Sobolev-type inequalities for a quadratic-plus-quartic potential on the line

(a) A particle on the line has H = −d²/dx² + V with V = x⁴/4 + 4x² (ħ²/2m = 1). E₀ is its lowest energy. Bound E₀ from below by integrals over the classically allowed region.
(b) As in (a), with V = 2x⁴ + 4x².

Bounds are rounded outwards (lower ones down, upper ones up), and integrals are rounded up. Gaps and percentages come from the rounded numbers as printed.

(a) The ground state has no node, so work among even states. By symmetry all formulas are written for x > 0.

On the line, a well −v binds with energy at most κ², where κ^(2p − 1) = Cₚ∫vᵖ, C₁ = 1/2, C₂ = 3/16 and C₃ = 5/36 (Keller's sharp form of Sobolev's inequality). V increases, so with μ = V(R) it is at least μ − v, where v = μ − V on |x| < R and 0 elsewhere.

With x = Rs, μ − V = a(1 − s⁴) + b(1 − s²), where a = R⁴/4 and b = 4R². With Iₚ = ∫vᵖ over (0, R), E₀ ≥ μ − (2CₚIₚ)^(2/(2p − 1)).

I₁ = R(4a/5 + 2b/3) = R⁵/5 + 8R³/3. At R = 0.6, with each term rounded up, that is at most 0.0156 + 0.576 = 0.5916, so E₀ ≥ (1/4)·0.6⁴ + 4·0.6² − (0.5916)² > 1.1224.

I₂ = R(32a²/45 + 128ab/105 + 8b²/15) = 2R⁹/45 + 128R⁷/105 + 128R⁵/15. At R = 1, with each term rounded up, that is at most 0.045 + 1.22 + 8.534 = 9.799, so E₀ ≥ 1/4 + 4 − ((3/8)·9.799)^(2/3) > 1.8687.

I₃ = R(128a³/195 + 1984a²b/1155 + 32ab²/21 + 16b³/35) = 2R¹³/195 + 496R¹¹/1155 + 128R⁹/21 + 1024R⁷/35. At R = 1.3, with each term rounded up, that is at most 0.4 + 7.7 + 64.7 + 183.6 = 256.4, so E₀ ≥ (1/4)·1.3⁴ + 4·1.3² − ((5/18)·256.4)^(2/5) > 1.9653.

Upper bound. The mean energy of any trial state is at least E₀. The state ψ = e^(−ax²/2) has ⟨xⁿ⁺²⟩/⟨xⁿ⟩ = (n + 1)/(2a), and kinetic energy a/2. So ⟨H⟩ = a/2 + 3/(16a²) + 2/a, which has a minimum near a = 2.09, and a = 17/8 gives E₀ ≤ 17/16 + 12/289 + 16/17 = 9457/4624 < 2.0452.

So 1.9653 ≤ E₀ ≤ 2.0452, a gap of 3.9% of the zero-point energy. Numerically (uncertified) E₀ ≈ 2.04458. On the same scale the lower bounds 1.1224, 1.8687 and 1.9653 miss it by 45%, 8.6% and 3.9%, and the upper by 0.030%.

(b) With x = Rs, μ − V = a(1 − s⁴) + b(1 − s²), where a = 2R⁴ and b = 4R².

I₁ = R(4a/5 + 2b/3) = 8R⁵/5 + 8R³/3. At R = 0.6, with each term rounded up, that is at most 0.1245 + 0.576 = 0.7005, so E₀ ≥ 2·0.6⁴ + 4·0.6² − (0.7005)² > 1.2084.

I₂ = R(32a²/45 + 128ab/105 + 8b²/15) = 128R⁹/45 + 1024R⁷/105 + 128R⁵/15. At R = 1, with each term rounded up, that is at most 2.85 + 9.76 + 8.54 = 21.15, so E₀ ≥ 2 + 4 − ((3/8)·21.15)^(2/3) > 2.0229.

I₃ = R(128a³/195 + 1984a²b/1155 + 32ab²/21 + 16b³/35) = 1024R¹³/195 + 31744R¹¹/1155 + 1024R⁹/21 + 1024R⁷/35. At R = 1.1, with each term rounded up, that is at most 18.2 + 78.5 + 115 + 57.1 = 268.8, so E₀ ≥ 2·1.1⁴ + 4·1.1² − ((5/18)·268.8)^(2/5) > 2.1544.

Upper bound. The state ψ = e^(−ax²/2) has ⟨xⁿ⁺²⟩/⟨xⁿ⟩ = (n + 1)/(2a), and kinetic energy a/2. So ⟨H⟩ = a/2 + 3/(2a²) + 2/a, which has a minimum near a = 2.53, and a = 5/2 gives E₀ ≤ 5/4 + 6/25 + 4/5 = 229/100 = 2.29.

A more flexible state does better. Take ψ = (1 + 2x²/3)φ with φ = e^(−7x²/4), so that ψ′/φ = −7x³/3 − 13x/6. Averaging over the normalized φ², ⟨xⁿ⁺²⟩/⟨xⁿ⟩ = (n + 1)/7, so ⟨x²⟩ = 1/7, ⟨x⁴⟩ = 3/49, ⟨x⁶⟩ = 15/343 and ⟨x⁸⟩ = 15/343. Then
  norm = ⟨4x⁴/9 + 4x²/3 + 1⟩ = 4/147 + 4/21 + 1 = 179/147
  kinetic = ⟨49x⁶/9 + 91x⁴/9 + 169x²/36⟩ = 5/21 + 13/21 + 169/252 = 55/36
  potential = ⟨8x⁸/9 + 40x⁶/9 + 22x⁴/3 + 4x²⟩ = 40/1029 + 200/1029 + 22/49 + 4/7 = 430/343
and E₀ ≤ (55/36 + 430/343)/(179/147) = 34345/15036 < 2.2842.

So 2.1544 ≤ E₀ ≤ 2.2842, a gap of 5.7% of the zero-point energy. Numerically (uncertified) E₀ ≈ 2.28380. On the same scale the lower bounds 1.2084, 2.0229 and 2.1544 miss it by 47%, 11% and 5.7%, and the upper bounds 2.2900 and 2.2842 by 0.27% and 0.018%.